The order of the low levels of LiHe₂H⁶⁺ (line with spacings R, 2R/3 and R, R = 1.25 bohr)

Two electrons move in the continuum around fixed nuclei: He(1), Li, He(2) and H lie on a line in that order, with spacings R, 2R/3 and R, where R = 1.25. In atomic units Ĥ = h₁ + h₂ + 1/r₁₂, with h = −∇²/2 − 2/r_He(1) − 3/r_Li − 2/r_He(2) − 1/r_H. Energies omit the nuclear repulsion, 6/0.8333 + 2/1.25 + 6/1.25 + 3/2.0833 + 4/2.0833 + 2/3.3333 ≈ 17.560. The point group is C∞v, of whose rotations about the z axis only multiples of 45° are used to sort the states. Levels are numbered 1¹Σ⁺, 2¹Σ⁺, … in each sector. How much of their order can be proved?

Bounds are rounded outwards (lower ones down, upper ones up). Gaps come from the printed numbers.

The states of h below −2.24 are counted by the eigenvalues above 1 of its Birman–Schwinger kernel. Expanding that in 1540 Sturmians, with a bound on the rest, shows that eigenvalue number 16 is at most 0.957, so there are only 15: 7×σ + 3×π + δ. Gaussian orbitals |i⟩ approximate those, and 4×σ + 2×π more allow for correlation. Bounds on their residuals prove h ≥ Σ eᵢ|i⟩⟨i| − 2.24(1 − P), where P projects on all 23. These are the main ones used below, with their radius about the centre of charge, their mean inverse distance from each kind of centre (which shows where they sit) and their e:

orbital | √⟨r²⟩ | ⟨1/r_He(1)⟩ | ⟨1/r_Li⟩ | ⟨1/r_He(2)⟩ | ⟨1/r_H⟩ | e
1σ | 0.577 | 0.76 | 2.91 | 1.44 | 0.52 | −9.101
2σ | 1.08 | 1.02 | 1.21 | 1.74 | 0.64 | −6.163
3σ | 1.42 | 1.69 | 1.18 | 0.94 | 0.51 | −5.173
1π | 1.20 | 0.64 | 1.07 | 0.91 | 0.49 | −4.374
4σ | 1.8 | 0.65 | 0.73 | 0.94 | 0.80 | −3.521
5σ | 1.8 | 0.48 | 0.80 | 0.73 | 0.98 | −3.352
2π | 1.7 | 0.68 | 0.69 | 0.70 | 0.51 | −3.095

Without repulsion a configuration has its bare energy, the sum of its e. A state with an electron outside P is only known to lie above −9.101 − 2.24 = −11.341, a ceiling on every bound from these orbitals. Bazley's projection restores part of the repulsion: by Cauchy–Schwarz, 1/r₁₂ is at least the operator that is (Q r₁₂ Q)⁻¹ on a set Q of configurations and 0 elsewhere, so that replacement lowers every level. Here Q holds all 529 products, and the true Ĥ in the same space gives upper bounds (26 s). Each gap is relative to the level's distance below the one-electron ion at −9.100.

level | leading configuration (uncertified) | its bare energy | lower | upper | gap
1¹Σ⁺ | (1σ)² 97% | −9.101 − 9.101 = −18.202 | −16.614 | −16.480 | 1.8%
1³Σ⁺ | 1σ 2σ 98% | −9.101 − 6.163 = −15.264 | −14.389 | −14.365 | 0.46%
2¹Σ⁺ | 1σ 2σ 91% | −9.101 − 6.163 = −15.264 | −14.149 | −14.078 | 1.4%
2³Σ⁺ | 1σ 3σ 98% | −9.101 − 5.173 = −14.274 | −13.506 | −13.482 | 0.55%
3¹Σ⁺ | 1σ 3σ 88% | −9.101 − 5.173 = −14.274 | −13.314 | −13.216 | 2.4%
1³Π | 1σ 1π 98% | −9.101 − 4.374 = −13.475 | −12.624 | −12.599 | 0.71%
1¹Π | 1σ 1π 96% | −9.101 − 4.374 = −13.475 | −12.509 | −12.447 | 1.9%
3³Σ⁺ | 1σ 4σ 91% | −9.101 − 3.521 = −12.622 | −11.998 | −11.970 | 0.98%
4¹Σ⁺ | 1σ 4σ 93% | −9.101 − 3.521 = −12.622 | −11.940 | −11.881 | 2.1%
4³Σ⁺ | 1σ 5σ 92% | −9.101 − 3.352 = −12.453 | −11.826 | −11.793 | 1.2%
5¹Σ⁺ | 1σ 5σ 94% | −9.101 − 3.352 = −12.453 | −11.777 | −11.708 | 2.6%
2³Π | 1σ 2π 99% | −9.101 − 3.095 = −12.196 | −11.578 | −11.544 | 1.4%
2¹Π | 1σ 2π 98% | −9.101 − 3.095 = −12.196 | −11.571 | −11.533 | 1.6%

The same calculation puts every other level at −11.413 or above, so exactly 5·1 + 2·2 + 4·3 + 2·6 = 33 states lie lower, counting each level's spin and spatial degeneracy. The proved order is 1¹Σ⁺ < 1³Σ⁺ < 2¹Σ⁺ < 2³Σ⁺ < 3¹Σ⁺ < 1³Π < 1¹Π < 3³Σ⁺ < 4¹Σ⁺ < 4³Σ⁺ < 5¹Σ⁺ < {2³Π, 2¹Π}, with overlapping enclosures in braces.

Separate Temple–Lehmann bounds with correlated Gaussians narrow 1¹Σ⁺ to [−16.4906456, −16.4905774], 1³Σ⁺ to [−14.367791, −14.367179] and 1³Π to [−12.603400, −12.602525].

Where one configuration makes up at least half of both a triplet and a singlet of the same symmetry, the best of these enclosures test Hund's rule. The means are those of the pure configuration in each spin:

configuration | levels | ⟨r₁₂⟩ | ⟨1/r₁₂⟩ | singlet − triplet | lower level
1σ 2σ | 1³Σ⁺, 2¹Σ⁺ | 1.26, 1.01 | 0.928, 1.33 | [0.218179, 0.289791] | triplet
1σ 3σ | 2³Σ⁺, 3¹Σ⁺ | 1.43, 1.38 | 0.800, 1.06 | [0.168, 0.290] | triplet
1σ 1π | 1³Π, 1¹Π | 1.29, 1.16 | 0.910, 1.12 | [0.093525, 0.156400] | triplet
1σ 4σ | 3³Σ⁺, 4¹Σ⁺ | 1.77, 1.75 | 0.674, 0.773 | [0.030, 0.117] | triplet
1σ 5σ | 4³Σ⁺, 5¹Σ⁺ | 1.80, 1.79 | 0.657, 0.751 | [0.016, 0.118] | triplet
1σ 2π | 2³Π, 2¹Π | 1.73, 1.72 | 0.670, 0.695 | [−0.027, 0.045] | undecided